Vibrational levels v = 0 to 3 of ¹²⁸Te¹⁸O

The ³Σ⁻ state of ¹²⁸Te¹⁸O, not rotating and with electron spin ignored, is modelled in cm⁻¹ on the whole line by

H = −3.461 d²/dx² + V, V = 43360y² + 1100y³ + 3200y⁴ − 900y⁵, y = 1 − e⁻ˣ < 1.

Here x = 1.8(r − 1.829) for a bond length r in Å, and the reduced mass 15.779 u gives the kinetic coefficient K = 3.461. V was fitted to B3LYP/def2-TZVPP energies from 1.64 to 2.13 Å (rms error 3 cm⁻¹ about its unrounded minimum) and made to keep a single well outside that range; the rounded numbers define H.

Enclose the eigenvalues E₀ < … < E₃. Could a single Morse curve have these 4 levels? All claims are about this model, not about experiment.

Bounds, including derived ones and any figure marked "at least", are rounded outwards (lower ones down, upper ones up). Unless stated otherwise, widths and differences come from the printed numbers.

A lower bound on E₃ from a trial function needs one on E₄ first. The Morse curve M = 43600(y + 0.0006)² − 9 lies under V, since V − M ≈ 8.984 − 52.32y − 240y² + 1100y³ + 3200y⁴ − 900y⁵ is never negative for y ≤ 1 (Sturm's theorem). Its levels, 777.3821(v + ½) − 3.461(v + ½)² − 9, are lower bounds by the min–max principle: E₀ ≥ 378.8, E₁ ≥ 1149.2, E₂ ≥ 1912.8, E₃ ≥ 2669.4 and E₄ ≥ 3419.1.

As trial functions take φ_v = exp(−(111.75 − v)x − 112.2e⁻ˣ) L_v^(223.5 − 2v)(224.4e⁻ˣ), with L a Laguerre polynomial. They are the eigenfunctions of a Morse curve close to 43570(y + 0.000446)², and their mean energies ε and variances σ² are rational. Kato's inequalities, ε − σ²/(β − ε) ≤ E_v ≤ ε + σ²/(ε − α) for E_(v−1) ≤ α < ε < β ≤ E_(v+1), pass each level's best bound so far to its neighbour. Going down, the first step is 2675.51772 − 17.840/(3419.1 − 2675.51772) for E₃. Going up from E₀ ≤ 386.7383, the first step is 1155.59592 + 7.109/768.85762 for E₁.

v | ε | σ² | lower | upper
0 | 386.73823 | 4.060 | 386.7329 | 386.7383
1 | 1155.59592 | 7.109 | 1155.5866 | 1155.6052
2 | 1918.52848 | 7.555 | 1918.5184 | 1918.5384
3 | 2675.51772 | 17.840 | 2675.4937 | 2675.5413

Lehmann's method uses all functions at once: if (H − λ)(H − 3419.1) is negative on a j-dimensional space, at least j levels lie between λ and 3419.1, and as at most 4 lie below that, E_(4−j) > λ. Take exp(−(108.75 + k)x − 112.2e⁻ˣ) for k = 0, …, N − 1, which span φ₀ to φ₃ at N = 4. With Ritz values from above, the widths, in parts per million of the fundamental (768.9 cm⁻¹), are as follows. The first row is the table above, and the others are taken before rounding. Only the first row's time includes optimizing the exponents.

functions | E₀ | E₁ | E₂ | E₃ | time
one each | 7.0 | 24 | 26 | 62 | 400 ms
N = 4 | 0.0052 | 1.6 | 5.1 | 30 | 5 ms
N = 8 | <0.001 | <0.001 | <0.001 | 0.18 | 7 ms
N = 12 | <0.001 | <0.001 | <0.001 | <0.001 | 9 ms

Combining the same 4 functions divides the width by 1300 for E₀, and by 2.1 for E₃. For v = 1, ε is provably below E_v (by 0.00088), so the mean alone would have been a false upper bound. The best of these enclosures for ¹²⁸Te¹⁸O, rounded outwards, are:

v | E_v | E_v − 2E_(v−1) + E_(v−2)
0 | [386.73384, 386.73385] | –
1 | [1155.59680, 1155.59681] | –
2 | [1918.52763, 1918.52764] | [−5.93215, −5.93211]
3 | [2675.50586, 2675.50587] | [−5.95262, −5.95258]

A Morse spectrum has equal second differences, so these levels are not one. Extrapolating it from the lowest three gives 3E₂ − 3E₁ + E₀ for v = 3. That lies in [2675.52630, 2675.52637], and is too high by at least 0.020 cm⁻¹.

Gaps and ratios use the printed bounds unless stated. Intermediate decimals and uncertified values are each rounded from full precision.